Handy–Bessis bounds for a superconducting island with Josephson energy −10 cos φ − 6 cos 4φ

A superconducting island has H = 4n² + V in units of its charging energy e²/2C, with V = −10 cos φ − 6 cos 4φ. The phase φ has period 2π, and n = −i d/dφ counts Cooper pairs, with no cut-off. Bound the lowest level, E₀.

Bounds, including derived ones, are rounded outwards (lower ones down, upper ones up). Widths come from the printed numbers.

The lowest state has no node, so cₜ = ∫ψ cos tφ dφ are the moments of a positive measure. For a test function h, (H − E)h = R with
  R = −4h″ + (−10 cos φ − 6 cos 4φ − E)h.
At E = E₀, ∫Rψ dφ = 0. Taking h = cos tφ gives
  −3cₜ₊₄ − 5cₜ₊₁ + [4t² − E]cₜ − 5cₜ₋₁ − 3cₜ₋₄ = 0
With c₀ = 1, in terms of E, c₁, c₂ and c₃,
  c₄ = (−E − 10c₁)/6
  c₅ = (−5 + 4c₁ − Ec₁ − 5c₂ − 3c₃)/3
  c₆ = (−5c₁ + 13c₂ − Ec₂ − 5c₃)/3
  c₇ = (5E + 32c₁ − 30c₂ + 216c₃ − 6Ec₃)/18
  c₈ = (32 − 64E + E² − 680c₁ + 20Ec₁ + 50c₂)/18

Their Toeplitz matrix must be positive. Where that fails, some h has R > 0, which the integral above forbids at E₀. At E = −9,
  h = 10 + 2 cos 2φ + cos 4φ
  h″ = −8 cos 2φ − 16 cos 4φ
  R = 87 − 110 cos φ + 44 cos 2φ − 15 cos 3φ + 13 cos 4φ − 5 cos 5φ − 6 cos 6φ − 3 cos 8φ
R is positive, with minimum 5.0 at φ = 0. As h > 0 too, the local energy E + R/h exceeds E, and E₀ > −9 (Barta).
At E = −6.35,
  h = 564 + 634 cos φ + 194 cos 2φ + 70 cos 3φ + 56 cos 4φ + 20 cos 5φ + 5 cos 6φ + cos 7φ + cos 8φ
  h″ = −634 cos φ − 776 cos 2φ − 630 cos 3φ − 896 cos 4φ − 500 cos 5φ − 180 cos 6φ − 49 cos 7φ − 64 cos 8φ
  R = 243.4 − 318.1 cos φ + 218.9 cos 2φ − 190.5 cos 3φ + 102.6 cos 4φ − 80 cos 5φ + 64.75 cos 6φ − 37.65 cos 7φ + 89.35 cos 8φ − 65 cos 9φ − 15 cos 10φ − 3 cos 11φ − 3 cos 12φ
R is positive, with minimum 5.2 at φ ≈ ±0.535. Also h > 0, so E₀ > −6.35.
At E = −5.7,
  h = −103 − 160 cos φ − 36 cos 2φ − 20 cos 3φ − 10 cos 4φ − 5 cos 5φ − cos 6φ
  h″ = 160 cos φ + 144 cos 2φ + 180 cos 3φ + 160 cos 4φ + 125 cos 5φ + 36 cos 6φ
  R = 242.9 − 267 cos φ + 229.8 cos 2φ − 124 cos 3φ + 46 cos 4φ + 6.5 cos 5φ − 16.7 cos 6φ + 65 cos 7φ + 30 cos 8φ + 15 cos 9φ + 3 cos 10φ
R is positive, with minimum 13 at φ ≈ ±0.414. Here h changes sign at φ ≈ ±2.32. Kept only where h < 0, so that hR < 0, the test function is a trial state of energy below E, so E₀ < −5.7.
At E = −6.2,
  h = −560.4 − 690 cos φ − 198 cos 2φ − 80 cos 3φ − 55 cos 4φ − 22 cos 5φ − 5 cos 6φ − cos 7φ − cos 8φ
  h″ = 690 cos φ + 792 cos 2φ + 720 cos 3φ + 880 cos 4φ + 550 cos 5φ + 180 cos 6φ + 49 cos 7φ + 64 cos 8φ
  R = 140.52 − 138 cos φ + 63.4 cos 2φ − 38 cos 3φ + 14.4 cos 4φ + 33.6 cos 5φ − 42 cos 6φ + 67.8 cos 7φ − 92.2 cos 8φ + 71 cos 9φ + 15 cos 10φ + 3 cos 11φ + 3 cos 12φ
R is positive, with minimum 2.4 at φ ≈ ±0.323. Here h < 0, so the local energy E + R/h is below E, and E₀ < −6.2.
The table has the best bounds found as more moments are used, each with an exactly checked h. Diagonalization guides the search for E. The interval's width is relative to the first excitation energy, E₁ − E₀ ≈ 8.60.

moments up to | largest parity block | E₀ | width | seconds
harmonic 4 | 3 | [−16.1, 13.5] | 3.4 | 0.02
harmonic 6 | 4 | [−12.4, 0.8] | 1.5 | 0.02
harmonic 8 | 5 | [−7.9, −3.0] | 0.57 | 0.03
harmonic 10 | 6 | [−6.62, −5.90] | 0.084 | 0.03
harmonic 12 | 7 | [−6.33, −6.20] | 0.015 | 0.04
harmonic 14 | 8 | [−6.2714, −6.2620] | 0.0011 | 0.04
harmonic 16 | 9 | [−6.26717, −6.26617] | 1.2×10⁻⁴ | 0.06
harmonic 20 | 11 | [−6.2666689, −6.2666646] | 5.0×10⁻⁷ | 0.1
harmonic 24 | 13 | [−6.26666676, −6.26666674] | 2.3×10⁻⁹ | 0.1

E₀ is concave in the coefficient of cos 4φ in V, with slope ⟨cos 4φ⟩. The same method gives E₀ ≥ −6.2933009 at −6.2 and E₀ ≥ −6.2407365 at −5.8. The chords to E₀ ≤ −6.26666674 at −6 put ⟨cos 4φ⟩ in [0.1296, 0.1332], and diagonalization gives 0.1314.

Perturbation theory about the free island multiplies its lowest state by 1 + h₁ + h₂ + …, with
  h₁ = (80 cos φ + 3 cos 4φ)/32
  h₂ = (96000 cos 2φ + 27200 cos 3φ + 9792 cos 5φ + 135 cos 8φ)/122880
Its energy term vanishes at order 3. Its partial sums, of the terms as rounded, compare with the best bounds on E₀ as follows.

order | energy term | sum | (sum − nearer bound)/(E₁ − E₀)
0 and 1 | 0 | 0 | 0.73
2 | −409/32 ≈ −12.78 | −12.78 | −0.76
4 | ≈ 33.92 | 21.14 | 3.2
5 | ≈ −1.78 | 19.36 | 3.0
6 | ≈ −194.59 | −175.23 | −20

Let E* be the lowest level for V = −5 cos φ − 6 cos 4φ. With test functions h,
  R = −4h″ + (−5 cos φ − 6 cos 4φ − E)h
  −3cₜ₊₄ − 2.5cₜ₊₁ + [4t² − E]cₜ − 2.5cₜ₋₁ − 3cₜ₋₄ = 0
  c₄ = (−E − 5c₁)/6
  c₅ = (−5 + 8c₁ − 2Ec₁ − 5c₂ − 6c₃)/6
  c₆ = (−5c₁ + 26c₂ − 2Ec₂ − 5c₃)/6
At E = −4.5,
  h = 9 + 2 cos φ + cos 2φ + cos 4φ
  h″ = −2 cos φ − 4 cos 2φ − 16 cos 4φ
  R = 32.5 − 30.5 cos φ + 12.5 cos 2φ − 11 cos 3φ + 14.5 cos 4φ − 8.5 cos 5φ − 3 cos 6φ − 3 cos 8φ
R is positive, with minimum 3.5 at φ = 0. Also h > 0, so E* > −4.5.
At E = −2,
  h = −2130 − 1900 cos φ − 300 cos 2φ − 180 cos 3φ − 200 cos 4φ − 60 cos 5φ − cos 6φ
  h″ = 1900 cos φ + 1200 cos 2φ + 1620 cos 3φ + 3200 cos 4φ + 1500 cos 5φ + 36 cos 6φ
  R = 1090 + 720 cos φ + 703 cos 2φ + 110 cos 3φ + 180 cos 4φ + 82.5 cos 5φ + 904 cos 6φ + 542.5 cos 7φ + 600 cos 8φ + 180 cos 9φ + 3 cos 10φ
R is positive, with minimum 15 at φ ≈ ±1.37. Here h < 0, so the local energy E + R/h is below E, and E* < −2.
Moments up to harmonic 24 put E* in [−2.49157307, −2.49157305], and E* − E₀ in [3.77509367, 3.77509371].